Lowest level of a dodecomino with free, attractive and hard walls

· · A B ·
· · C D ·
E F G · ·
H I J K L

In the union of these 12 unit squares, a particle has the energy ∫|∇ψ|² + ∮αψ², so that ∂ψ/∂n + αψ = 0 on the boundary. Here α = ∞ (hard, ψ = 0) along the left of AC; α = −2 along the left of EH, the top of EF and the bottom of D; and α = 0 (free, or Neumann) on every other wall. Bound the lowest eigenvalue λ, in the continuum, and decide its sign. How does λ respond to a change of one wall?

Bounds are rounded outwards (lower ones down, upper ones up). Gaps come from the printed numbers.

Along a straight run of squares, the energy per unit probability is at least the lowest level of an interval with the same length and end coefficients.

direction | runs | length | α at the ends | level ≥
along x | AB, CD | 2 | 0, ∞ | 0.6168
along x | EFG | 3 | −2, 0 | −4.0001
along x | HIJKL | 5 | −2, 0 | −4.0001
along y | ACGJ | 4 | 0, 0 | 0
along y | BD, EH, FI | 2 | −2, 0 | −4.0054
along y | K, L | 1 | 0, 0 | 0

No square's two runs are cheaper than E's, so slicing gives λ ≥ −8.0055.

From above, try a piecewise bilinear ψ with these corner values:

 ·  ·  0  0  0  ·
 ·  ·  0  0  0  ·
17  2  0  0  0  ·
 2  0  0  0  0  0
 0  0  0  0  0  0

Summed over A to L, ∫|∇ψ|² = (0 + 0 + 0 + 0 + 1036 + 16 + 0 + 16 + 0 + 0 + 0 + 0)/6 = 178 and ∫ψ² = (0 + 0 + 0 + 0 + 1468 + 16 + 0 + 16 + 0 + 0 + 0 + 0)/36 = 125/3. The integral of ψ² is 662/3 where α = −2. So λ ≤ −158/25 ≤ −6.320.

Hersch's method gives each shared edge its own number p, and adds p∫ψ² over that edge to the energy on one side and −p∫ψ² on the other, which changes nothing in total. Each square then separates into intervals with these Robin coefficients at their ends (α at walls), and λ is at least the lowest square's level. The table gives each interval's two coefficients and its ground state, with rounded constants and coordinates measured within the square, and adds up the exact levels, each rounded down.

square | x ends: ground state | y ends: ground state | level ≥
A | (∞, −0.25): sin(1.39x) | (−3.142, 0): cosh(3.15(1−y)) | 1.9411 − 9.9445 = −8.0034
B | (0.25, 0): cos(0.480(1−x)) | (−2.851, 0): cosh(2.87(1−y)) | 0.2304 − 8.2336 = −8.0032
C | (∞, 1.943): sin(2.28x) | (−3.631, 3.142): cosh(3.63(1−y) + 1.3) | 5.1855 − 13.1869 = −8.0014
D | (−1.943, 0): cosh(2.01(1−x)) | (−2, 2.851): sinh(1.99(1−y) + 0.86) | −4.0544 − 3.9466 = −8.0010
E | (−2, 2.018): sinh(2.00(1−x) + 2.7) | (1.929, −2): cosh(2.00y + 2.0) | −3.9987 − 4.0054 = −8.0041
F | (−2.018, 3.441): sinh(2.00(1−x) + 0.66) | (1.894, −2): cosh(2.00y + 1.8) | −3.9938 − 4.0082 = −8.0020
G | (−3.441, 0): cosh(3.45(1−x)) | (2.471, 3.631): sin(1.97(1−y) + 0.50) | −11.8886 + 3.8847 = −8.0039
H | (−2, 2.018): sinh(2.00(1−x) + 2.7) | (0, −1.929): cosh(2.00y) | −3.9987 − 4.0035 = −8.0022
I | (−2.018, 1.387): cosh(2.03(1−x) + 0.83) | (0, −1.894): cosh(1.97y) | −4.1255 − 3.8780 = −8.0035
J | (−1.387, 2.829): sinh(1.32(1−x) + 0.50) | (0, −2.471): cosh(2.50y) | −1.7320 − 6.2713 = −8.0033
K | (−2.829, 2.809): cosh(2.83(1−x) + 2.8) | (0, 0): 1 | −8.0037
L | (−2.809, 0): cosh(2.83(1−x)) | (0, 0): 1 | −8.0015

Hence λ ≥ −8.0041, set by E. Subdividing tightens this. Each row below uses the optimal p on its grid for the lower bound, and Rayleigh–Ritz with piecewise biquadratic functions for the upper one. The best trial state's kinetic energy is 7.98. Graded parts grow as 1:3:5:… from both ends.

parts per side | numbers p | functions | lower | upper | gap/kinetic energy | time
1 | 14 | 64 | −8.0040 | −7.8798 | 1.6% | 5 ms
2 equal | 76 | 224 | −8.0037 | −7.9919 | 0.15% | 20 ms
4 graded | 344 | 832 | −8.0032 | −8.0004 | 0.035% | 30 ms
8 graded | 1456 | 3200 | −8.00291 | −8.00241 | 0.0063% | 0.1 s
16 graded | 5984 | 12544 | −8.00278 | −8.00261 | 0.0021% | 0.5 s

The attraction pulls λ below zero, which the bilinear trial state is the first to prove.

With a single wall changed, the same two methods give these enclosures of λ, for seven of the ten walls.

wall | α | lower | upper
left of AC | ∞ → 0 | −8.004 | −8.003
bottom of D | −2 → 0 | −8.003 | −8.002
left of EH | −2 → 0 | −3.503 | −3.492
top of EF | −2 → 0 | −4.000 | −3.999
right of BD | 0 → ∞ | −8.003 | −8.002
right of G | 0 → ∞ | −8.003 | −8.002
right of L | 0 → ∞ | −8.003 | −8.002